Two-dimensional H in a trap and in an electric field of 25: a lower bound from the local energy, built term by term

An electron moves in the xz plane at distance r from a nucleus of charge 1 fixed at the origin. A harmonic trap of frequency 6 is centred on the origin. An electric field of 25 is parallel to z. E is the ground-state energy. In atomic units
  H = −∇²/2 + V, with V = −1/r + 25z + 18r².
A large variational calculation gives E ≈ −4.57913 (computed). The task is to prove a lower bound without a basis set.

The configurations are |z| ≤ r. The lowest state is unique and has no nodes, so it is a function of r and z. With Δ = ∇²,
  |∇r|² = 1, |∇z|² = 1, ∇r·∇z = z/r, Δr = 1/r, Δz = 0.

The local energy of φ = exp(−S) is
  W = Hφ/φ = V + ΔS/2 − |∇S|²/2.
For any state ψ of this form, integration by parts gives ⟨ψ|H − W|ψ⟩ = ∫|∇ψ − ψ∇φ/φ|²/2 ≥ 0, so E ≥ inf W (Barta's inequality). Here S must be finite inside the region. It may have cusps, but no kink across a line, which would add a delta function to W. W is concave in the coefficients of S, so optimizing them is a convex problem with one constraint for each configuration, and only a few constraints are active. Adding a multiple of f to S changes W at the rate Δf/2 − ∇S·∇f. It can raise the best bound by at most its coefficient times the sum of these rates, weighted by the active constraints' Lagrange multipliers. Limits are for ε → 0⁺. Where W diverges, the constraint is that its leading coefficient is not negative, and the rates are those of that coefficient. The rates use the printed coefficients. Multipliers and optimized values are only computed. The multipliers add up to 1, apart from those where W diverges, and negligible ones are left out. “Proved” means that W ≥ the bound, with its denominators cleared, was verified rigorously for all configurations by Bernstein subdivision. Proved bounds are rounded down, and the gaps and their percentages come from the bounds and E as printed.

Start with S = αr + βz, for which
  W = (α − 2)/(2r) − α²/2 − β²/2 − αβz/r + 25z + 18r².
With β = 2.5 and α = 3, E ≥ −8.1 is proved, which leaves a gap of 3.5 to the computed E.
At the optimum, the active constraints are:
  (1) r = 0.72, z = −0.72 (along −z): multiplier 0.91
  (2) r = 0.13, z = 0.13 (along +z): multiplier 0.09
Constraint (1) lies on r = ℓ, z = −ℓ for some ℓ, where
  W = (α − 2)/(2ℓ) − (α − β)²/2 − 25ℓ + 18ℓ².

Each new term comes from a scan of simple ones, with constants sized from the variational wave function. Every candidate in turn is added, with all the coefficients roughly optimized, and one is picked by how much of the gap it closes, with a penalty for a long Δf. The other candidates shown are sampled afterwards, favouring those that gain, but leaving out any that beat it or nearly tie. Pairs of the candidates shown are tried too, though some may be skipped. A pair is kept only if it looks clearly better than those tried that include the term picked and have no tiny coefficient. The search also tries dropping a term that it added earlier, or changing any constant in it. These tries are reported only when they are adopted.

Round 1. About 40 candidates are tried for a term γf, including these:
  f = ln(0.2 + r² − z²), Δf = 2/(0.2 + r² − z²) − 4r²/(0.2 + r² − z²)² + 4z²/(0.2 + r² − z²)².
  f = r²/(0.5 + r), Δf = 4/(0.5 + r) − 5r/(0.5 + r)² + 2r²/(0.5 + r)³.
  f = z²/(0.5 + r²), Δf = 2/(0.5 + r²) − 12z²/(0.5 + r²)² + 8r²z²/(0.5 + r²)³.
  f = z/(0.2 + r)², Δf = 6z/(0.2 + r)⁴ − 6z/(r(0.2 + r)³).
  f = ln(2 + r), Δf = 1/(r(2 + r)) − 1/(2 + r)².
  f = 1/(0.1 + r + z), Δf = −1/(r(0.1 + r + z)²) + 4/(0.1 + r + z)³ + 4z/(r(0.1 + r + z)³).
  f = r²/(2 + r), Δf = 4/(2 + r) − 5r/(2 + r)² + 2r²/(2 + r)³.
With all the coefficients optimized again:
  f | rates at (1), (2) | weighted sum | best γ | bound
  ln(0.2 + r² − z²) | 5, 5 | 5 | 0.18 | −7.5
  r²/(0.5 + r) | 0.30, 0.39 | 0.31 | 1.9 | −7.6
  z²/(0.5 + r²) | −1.3, −1.1 | −1.3 | −1.9 | −6.7
  z/(0.2 + r)² | 0.50, −61 | −5.0 | −0.12 | −7.9
  ln(2 + r) | 0.0039, −0.89 | −0.077 | −15 | −7.2
  1/(0.1 + r + z) | −69, 140 | −50 | −0.0058 | −7.9
  r²/(2 + r) | 0.29, 0.22 | 0.28 | 4.5 | −7.2
Keep z²/(0.5 + r²), so that S = αr + βz + γz²/(0.5 + r²).
With γ = −2, β = 0.3 and α = 2.4, E ≥ −6.8 is proved, which leaves a gap of 2.2.
At the optimum, the active constraint is:
  (1) r = 0.578, z = −0.496 (at 149° to +z): multiplier 1

Round 2. About 35 candidates are tried for a term δf, including these:
  f = ln(2 + r).
  f = 1/(0.2 + r + z), Δf = −1/(r(0.2 + r + z)²) + 4/(0.2 + r + z)³ + 4z/(r(0.2 + r + z)³).
  f = z²/(0.5 + r), Δf = 2/(0.5 + r) − 5z²/(r(0.5 + r)²) + 2z²/(0.5 + r)³.
  f = z/(2 + r²), Δf = −16z/(2 + r²)³.
  f = z², Δf = 2.
With all the coefficients optimized again:
  f | rate at (1) | best δ | bound
  ln(2 + r) | −0.096 | −13 | −6.02
  1/(0.2 + r + z) | 12 | 0.034 | −6.49
  z²/(0.5 + r) | 0.33 | 2.7 | −6.07
  z/(2 + r²) | 0.25 | 4.7 | −5.92
  z² | 0.92 | 1.1 | −6.01
Keep z/(2 + r²), so that S = αr + βz + γz²/(0.5 + r²) + δz/(2 + r²).
With δ = 5, γ = −1.4, β = −0.6 and α = 2.4, E ≥ −5.96 is proved, which leaves a gap of 1.4.
At the optimum, the active constraints are:
  (1) r = 0.89, z = −0.89 (along −z): multiplier 0.51
  (2) r = 0.35, z = −0.21 (at 127° to +z): multiplier 0.43
  (3) r = 0.06, z = 0.06 (along +z): multiplier 0.06
Constraint (3) lies on r = ℓ, z = ℓ for some ℓ, where
  W = (α − 2)/(2ℓ) + 25ℓ + 18ℓ² + γ/(0.5 + ℓ²) − 6γℓ²/(0.5 + ℓ²)² + 4γℓ⁴/(0.5 + ℓ²)³ − 4δℓ/(2 + ℓ²)² + 4δℓ³/(2 + ℓ²)³ − (α + β + 2γℓ/(0.5 + ℓ²) − 2γℓ³/(0.5 + ℓ²)² + δ/(2 + ℓ²) − 2δℓ²/(2 + ℓ²)²)²/2.

Round 3. About 35 candidates are tried for a term ηf, including these:
  f = ln(2 + r).
  f = z³/(2 + r)³, Δf = 6z/(2 + r)³ − 21z³/(r(2 + r)⁴) + 12z³/(2 + r)⁵.
  f = z/(2 + r)², Δf = 6z/(2 + r)⁴ − 6z/(r(2 + r)³).
  f = r² − z², Δf = 2.
  f = r²/(2 + r).
  f = z/(0.2 + r²), Δf = −200z/(1 + 5r²)³.
One more from the sample is left out, because its weighted sum of rates is unreliable.
With all the coefficients optimized again:
  f | rates at (1), (2), (3) | weighted sum | best η | bound
  ln(2 + r) | −0.38, 0.069, 2.0 | −0.044 | −7.3 | −5.80
  z³/(2 + r)³ | 0.088, −0.052, 0.014 | 0.023 | 9.3 | −5.79
  z/(2 + r)² | 0.15, −0.11, −1.2 | −0.043 | −19 | −5.54
  r² − z² | 1, −0.20, 1 | 0.48 | 0.42 | −5.76
  r²/(2 + r) | −0.31, 0.41, 0.71 | 0.061 | 1.8 | −5.83
  z/(0.2 + r²) | −0.16, 0.12, −24 | −1.5 | −0.33 | −5.65
Keep z/(2 + r)², so that S = αr + βz + γz²/(0.5 + r²) + δz/(2 + r²) + ηz/(2 + r)².
With η = −20, δ = 13, γ = −0.4, β = 0.2 and α = 2.9, E ≥ −5.57 is proved, which leaves a gap of 0.99.
At the optimum, the active constraints are:
  (1) r = 0.345, z = −0.259 (at 139° to +z): multiplier 0.51
  (2) r = 0.93, z = −0.93 (along −z): multiplier 0.46
  (3) r = 0.21, z = 0.21 (along +z): multiplier 0.03

Round 4. Try other constants in the term z²/(0.5 + r²), written as z²/(k + r²):
  k = 0.1: −5.57
  k = 0.2: −5.57
  k = 1: −5.48
  k = 3: −5.38
Keep k = 3, so that S = αr + βz + γz²/(3 + r²) + δz/(2 + r²) + ηz/(2 + r)².
With η = −9, δ = 13, γ = −4, β = −2.2 and α = 2.4, E ≥ −5.4 is proved, which leaves a gap of 0.82.
At the optimum, the active constraints are:
  (1) r = 0.377, z = −0.271 (at 136° to +z): multiplier 0.601
  (2) r = 0.95, z = −0.95 (along −z): multiplier 0.39
  (3) r = 0.1, z = 0.1 (along +z): multiplier 0.009

Round 5. About 35 candidates are tried for a term ζf, including these:
  f = r² − z².
  f = 1/(0.2 + r + z).
  f = ln(0.2 + r² − z²).
  f = z²/(0.5 + r²).
  f = z²/(0.5 + r).
  f = z³/(2 + r), Δf = 6z/(2 + r) − 7z³/(r(2 + r)²) + 2z³/(2 + r)³.
  f = ln(2 + r).
With all the coefficients optimized again:
  f | rates at (1), (2), (3) | weighted sum | best ζ | bound
  r² − z² | 0.039, 1, 1 | 0.42 | 1.1 | −5.01
  1/(0.2 + r + z) | 22, −13, 87 | 8.9 | 0.019 | −5.25
  ln(0.2 + r² − z²) | −1.8, 5, 5 | 0.91 | 0.061 | −5.34
  z²/(0.5 + r²) | 1.6, −1.7, 0.0061 | 0.30 | 0.82 | −5.25
  z²/(0.5 + r) | 1.3, −1.7, −0.35 | 0.12 | 0.68 | −5.34
  z³/(2 + r) | −0.41, 0.82, 0.072 | 0.074 | 1.1 | −5.31
  ln(2 + r) | 0.26, −0.48, 0.13 | −0.030 | −15 | −4.97
Keep ln(2 + r), so that S = αr + βz + γz²/(3 + r²) + δz/(2 + r²) + ηz/(2 + r)² + ζ ln(2 + r).
With ζ = −15, η = −20, δ = 11.4, γ = −2.1, β = 1.15 and α = 9.5, E ≥ −4.98 is proved, which leaves a gap of 0.40.
At the optimum, the active constraints are:
  (1) r = 0.53, z = −0.37 (at 134° to +z): multiplier 0.49
  (2) r = 0.98, z = −0.98 (along −z): multiplier 0.36
  (3) r = 0.3, z = −0.3 (along −z): multiplier 0.14
  (4) r = 0.27, z = 0.27 (along +z): multiplier 0.01
  (5) r = ε, z = ε (at the origin, along +z): εW → α/2 + ζ/4 − 1, multiplier 0.59

Round 6. About 30 candidates are tried for a term κf, including these:
  f = ln(0.2 + r), Δf = 5/(r(1 + 5r)²).
  f = ln(0.03 + r² − z²), Δf = 2/(0.03 + r² − z²) − 4r²/(0.03 + r² − z²)² + 4z²/(0.03 + r² − z²)².
  f = ln(0.5 + r), Δf = 2/(r(1 + 2r)²).
  f = z²/(0.5 + r²).
With all the coefficients optimized again:
  f | rates at (1), (2), (3), (4), (5) | weighted sum | best κ | bound
  ln(0.2 + r) | −1.2, −1.6, 2.8, −11, 2.5 | 0.59 | 0.26 | −4.86
  ln(0.03 + r² − z²) | −15, 33, 33, 33, 0 | 9.5 | no gain (meaning under about 1% of what is left to gain)
  ln(0.5 + r) | −0.63, −1.2, 2.2, −6.0, 1 | 0.097 | 2.3 | −4.83
  z²/(0.5 + r²) | 1.5, −1.7, 0.95, −4.3, 0 | 0.21 | 0.47 | −4.92
Keep ln(0.5 + r), so that S = αr + βz + γz²/(3 + r²) + δz/(2 + r²) + ηz/(2 + r)² + ζ ln(2 + r) + κ ln(0.5 + r).
With κ = 2, ζ = −34, η = −13, δ = 7.4, γ = −2, β = 1.89 and α = 15.02, E ≥ −4.84 is proved, which leaves a gap of 0.26.

In all, S = 15.02r + 1.89z − 2z²/(3 + r²) + 7.4z/(2 + r²) − 13z/(2 + r)² − 34 ln(2 + r) + 2 ln(0.5 + r)
gives E ≥ −4.84. The gap is 7.4% of the first one. Optimized, all the terms give −4.83, and leaving out one that was added earlier would give:
  without z²/(3 + r²): −5.13
  without z/(2 + r²): −5.07
  without z/(2 + r)²: −5.48
  without ln(2 + r): −5.12